NO¹⁴⁺ at a bond length of 2, 5fσ state: a lower bound for an excited state, by cutting at its nodes

An electron moves around two fixed nuclei on the z axis: A, of charge 8, at z = −1, and B, of charge 7, at z = 1. Its distances are a from A and b from B. In atomic units, without the constant Coulomb energy between A and B,
  H = −∇²/2 + V, with V = −8/a − 7/b.
Use the prolate spheroidal coordinates λ = (a + b)/2 and μ = (a − b)/2, and let p = λ² − μ², so that λ ≥ 1, −1 ≤ μ ≤ 1 and V = μ/p − 15λ/p. The eigenfunctions with angular momentum 0 about the axis can be taken to be a function of λ times a function of μ. E is the energy of the one with one node in λ and three nodes in μ, named here by its united-atom limit. Numerically, E ≈ −5.83645 (computed). The task is to prove E ≥ −5.84 without a basis set.

On functions of λ and μ, 2p(H + 5.84) acts as the sum of
  L = −(λ² − 1)∂²/∂λ² − 2λ∂/∂λ + 11.68λ² − 30λ and
  M = −(1 − μ²)∂²/∂μ² + 2μ∂/∂μ + 2μ − 11.68μ².
Let F be L's eigenvalue with one node, and G be M's with three nodes. If −5.84 is replaced by a higher energy, F + G falls, because p > 0, and it vanishes at E. So the claim is that F + G ≥ 0. Numerically F ≈ −6.4144 and G ≈ 6.4293, so the two lower bounds can afford to lose 0.0149 between them.

To bound an eigenvalue with n nodes, cut the range at any n points. Vanishing there is n conditions, so by the min–max principle the eigenvalue is at least the lowest of the pieces' own lowest eigenvalues, for functions that vanish at the cuts. Nothing is lost if the cuts are at the true nodes. By Barta's inequality, a piece's lowest eigenvalue is at least the infimum of w = Lφ/φ, or Mφ/φ, for any smooth φ that is positive inside it. Take φ to be exp(−S) times a factor that vanishes at the cuts, with separate coefficients in S on each piece. Each round works on one variable, and first tries moving its cuts, if any are free to move. If there are none, or that wins back too little of the loss, it adds a term instead. The terms to try are drawn at random from a short list, with some constants sized from the computed mean of λ on its outermost piece. They are judged by the total over the pieces, since moving the cuts can share out a gain. Optimized values are only computed. The losses come from the printed numbers, as does the final percentage, which is rounded up.

A hydrogen-like 5f orbital with this energy has its radial node at r ≈ 1.17. At that distance from the axis in the midplane, λ = √(1 + r²), so first cut at λ = 1.5.
On 1 ≤ λ ≤ 1.5, with φ = (1.5 − λ) exp(−αλ),
  w = −α²(λ² − 1) + (2α − 30)λ + 11.68λ² − 2α(λ² − 1)/(1.5 − λ) + 2λ/(1.5 − λ).
The best choice is α ≈ 1.11, for which inf w ≈ −12.4.
On λ ≥ 1.5, with φ = (λ − 1.5) exp(−αλ),
  w = −α²(λ² − 1) + (2α − 30)λ + 11.68λ² + 2α(λ² − 1)/(λ − 1.5) − 2λ/(λ − 1.5).
The best choice is α ≈ 2.25, for which inf w ≈ −0.7.

First cut μ at the nodes of the united atom's spherical harmonic, μ = −0.77, 0 and 0.77.
On −1 ≤ μ ≤ −0.77, with φ = (−0.77 − μ) exp(−αμ),
  w = −α²(1 − μ²) + (2 − 2α)μ − 11.68μ² − 2α(1 − μ²)/(−0.77 − μ) − 2μ/(−0.77 − μ).
The best choice is α ≈ 1.89, for which inf w ≈ −1.2.
On −0.77 ≤ μ ≤ 0, with φ = −μ(0.77 + μ) exp(−αμ),
  w = −α²(1 − μ²) + (2 − 2α)μ − 11.68μ² + (−2 + 1.54μ + 6μ²)/(μ(0.77 + μ)) − 2α(1 − μ²)(−0.77 − 2μ)/(μ(0.77 + μ)).
The best choice is α ≈ 1.21, for which inf w ≈ 8.7.
On 0 ≤ μ ≤ 0.77, with φ = μ(0.77 − μ) exp(−αμ),
  w = −α²(1 − μ²) + (2 − 2α)μ − 11.68μ² − (−2 − 1.54μ + 6μ²)/(μ(0.77 − μ)) + 2α(1 − μ²)(0.77 − 2μ)/(μ(0.77 − μ)).
The best choice is α ≈ −1.06, for which inf w ≈ 10.4.
On 0.77 ≤ μ ≤ 1, with φ = (μ − 0.77) exp(−αμ),
  w = −α²(1 − μ²) + (2 − 2α)μ − 11.68μ² + 2α(1 − μ²)/(μ − 0.77) + 2μ/(μ − 0.77).
The best choice is α ≈ −1.89, for which inf w ≈ 2.8.

Round 1. The bounds lose 6.0 on F and 7.6 on G, so work on G. The lowest piece is −1 ≤ μ ≤ −0.77. A piece's level rises as it shrinks, so adjust the cuts numerically, towards equal bounds. This stalls partway. Rounded, the new cuts are at μ = −0.815, 0.0004 and 0.816, and inf w on the pieces is 2.0, 5.0, 7.4 and 6.0.

Round 2. The bounds lose 6.0 on F and 4.4 on G, so work on F. The lowest piece is 1 ≤ λ ≤ 1.5. A piece's level rises as it shrinks, so adjust the cut numerically, towards equal bounds. Rounded, the new cut is at λ = 1.265, and inf w on the pieces is −7.03 and −7.04.

Round 3. The bounds lose 0.63 on F and 4.4 on G, so work on G. An attempt to move the cuts stalls far from equal bounds. The piece whose bound is furthest below its own computed level is −0.815 ≤ μ ≤ 0.0004, where the best S is about 1.2259μ, for which w is 5.0, 6.2, 7.0, 7.2 and 6.8 at μ = −0.77, −0.59, −0.41, −0.23 and −0.06. Try another term in S:
  term | inf w on each piece
  ln(2 − μ) | 2.1, 6.5, 8.4, 6.0
  μ³ | 2.1, 6.3, 8.4, 6.0
  1/(2 − μ) | 2.1, 6.5, 8.4, 6.0
  1/(2 + μ) | 2.1, 6.4, 8.4, 6.0
  μ⁶ | 2.1, 5.9, 8.2, 6.0
Keep ln(2 − μ), whose unrounded total is as high as any, so that S = αμ + β ln(2 − μ).

Round 4. The bounds lose 0.63 on F and 4.3 on G, so work on G. The lowest piece is −1 ≤ μ ≤ −0.815. A piece's level rises as it shrinks, so adjust the cuts numerically, towards equal bounds. Rounded, the new cuts are at μ = −0.8562, −0.1139 and 0.8201, and inf w on the pieces is 6.383, 6.373, 6.376 and 6.380.

Round 5. The bounds lose 0.63 on F and 0.056 on G, so work on F. An attempt to move the cut gains little. The piece whose bound is furthest below its own computed level is λ ≥ 1.265, where the best S is about 2.44λ, for which w is 4.90, −5.43, −7.04, −1.73 and 37.67 at λ = 1.3, 1.48, 1.85, 2.77 and 4.58. Try another term in S:
  term | inf w on each piece
  ln(3 + λ) | −6.93, −6.55
  ln(λ) | −6.92, −6.09
  λ² | −6.93, −7.04
  1/λ | −6.93, −6.28
  1/(1 + λ) | −6.92, −6.08
On the unbounded piece, λ² or λ³ would send w to −∞, so neither is ever used there, and the last entry in such a row is just the old bound.
Keep 1/(1 + λ), which has the highest total, so that S = αλ + β/(1 + λ).

Round 6. The bounds lose 0.51 on F and 0.056 on G, so work on F. The lowest piece is 1 ≤ λ ≤ 1.265. A piece's level rises as it shrinks, so adjust the cut numerically, towards equal bounds. Rounded, the new cut is at λ = 1.2546, and inf w on the pieces is −6.465 and −6.467.

Round 7. The bounds lose 0.053 on F and 0.056 on G, so work on G. An attempt to move the cuts gains little. The piece whose bound is furthest below its own computed level is −0.8562 ≤ μ ≤ −0.1139, where the best S is about 3.4956μ + 4.67 ln(2 − μ), for which w is 6.462, 6.446, 6.378, 6.567 and 10.370 at μ = −0.82, −0.66, −0.49, −0.32 and −0.17. Try another term in S:
  term | inf w on each piece
  ln(2 + μ) | 6.388, 6.448, 6.381, 6.385
  μ⁶ | 6.388, 6.434, 6.406, 6.385
  μ³ | 6.388, 6.452, 6.377, 6.384
Keep μ⁶, which has the highest total, so that S = αμ + β ln(2 − μ) + γμ⁶.

Round 8. The bounds lose 0.053 on F and 0.044 on G, so work on F. An attempt to move the cut gains little. The piece whose bound is furthest below its own computed level is λ ≥ 1.2546, where the best S is about 2.96074λ + 3.94/(1 + λ), for which w is −6.354, −6.365, −6.455, −5.730 and 5.200 at λ = 1.29, 1.47, 1.84, 2.76 and 4.57. Try another term in S:
  term | inf w on each piece
  ln(λ) | −6.463, −6.418
  λ² | −6.463, −6.467
  1/λ | −6.463, −6.395
  ln(1 + λ) | −6.463, −6.383
Keep ln(1 + λ), which has the highest total, so that S = αλ + β/(1 + λ) + γ ln(1 + λ).

Round 9. The bounds lose 0.049 on F and 0.044 on G, so work on F. The lowest piece is 1 ≤ λ ≤ 1.2546. A piece's level rises as it shrinks, so adjust the cut numerically, towards equal bounds. Rounded, the new cut is at λ = 1.25354, and inf w on the pieces is −6.4148 and −6.4148.

Round 10. The bounds lose 0.0004 on F and 0.044 on G, so work on G. The lowest piece is 0.8201 ≤ μ ≤ 1. A piece's level rises as it shrinks, so adjust the cuts numerically, towards equal bounds. Rounded, the new cuts are at μ = −0.85635, −0.11308 and 0.82037, and inf w on the pieces is 6.4082, 6.4074, 6.4078 and 6.4076.

Round 11. The bounds lose 0.0004 on F and 0.022 on G, so work on G. An attempt to move the cuts gains little. The piece whose bound is furthest below its own computed level is −0.85635 ≤ μ ≤ −0.11308, where the best S is about 3.1109μ + 3.7 ln(2 − μ) − 0.028μ⁶, for which w is 6.669, 6.412, 6.423, 6.439 and 8.318 at μ = −0.82, −0.66, −0.48, −0.32 and −0.17. Try another term in S:
  term | inf w on each piece
  ln(1 + μ²) | 6.4086, 6.4332, 6.4112, 6.4081
  ln(2 + μ) | 6.4086, 6.4357, 6.4131, 6.4081
  μ³ | 6.4086, 6.4360, 6.4138, 6.4080
Keep μ³, which has the highest total, so that S = αμ + β ln(2 − μ) + γμ⁶ + δμ³.

Round 12. The bounds lose 0.0004 on F and 0.021 on G, so work on G. The lowest piece is 0.82037 ≤ μ ≤ 1. A piece's level rises as it shrinks, so adjust the cuts numerically, towards equal bounds. Rounded, the new cuts are at μ = −0.85642, −0.11244 and 0.82049, and inf w on the pieces is 6.4180, 6.4181, 6.4181 and 6.4183.

The bounds are now about −6.4148 and 6.4180, whose sum is safely positive. So it is enough to prove F ≥ −6.416 and G ≥ 6.416. On each piece, try subsets of the terms, and keep the fewest that leave room for rounding. Round their coefficients one at a time, optimizing the rest again. With these rounded coefficients, each piece's inequality is one for a polynomial on an interval, and is proved by Bernstein subdivision:
  1 ≤ λ ≤ 1.25354: φ = (1.25354 − λ) exp(−S) with S = 3.351λ + 1.37/(1 + λ) − 2 ln(1 + λ) gives w ≥ −6.416
  λ ≥ 1.25354: φ = (λ − 1.25354) exp(−S) with S = 3.3933λ + 1.13/(1 + λ) − 2.2 ln(1 + λ) gives w ≥ −6.416
  −1 ≤ μ ≤ −0.85642: φ = (−0.85642 − μ) exp(−S) with S = −5.1492μ − 22 ln(2 − μ) + 0.3μ³ gives w ≥ 6.416
  −0.85642 ≤ μ ≤ −0.11244: φ = (0.85642 + μ)(−0.11244 − μ) exp(−S) with S = 2.2181μ + 1.68 ln(2 − μ) + 0.017μ⁶ + 0.13μ³ gives w ≥ 6.416
  −0.11244 ≤ μ ≤ 0.82049: φ = (0.11244 + μ)(0.82049 − μ) exp(−S) with S = −0.161μ + 1.46 ln(2 − μ) + 0.054μ⁶ − 0.08μ³ gives w ≥ 6.416
  0.82049 ≤ μ ≤ 1: φ = (μ − 0.82049) exp(−S) with S = −3.228μ − 0.93 ln(2 − μ) − 0.03μ⁶ gives w ≥ 6.416
Hence F + G ≥ 0, and E ≥ −5.84, which is within 0.061% of the computed E.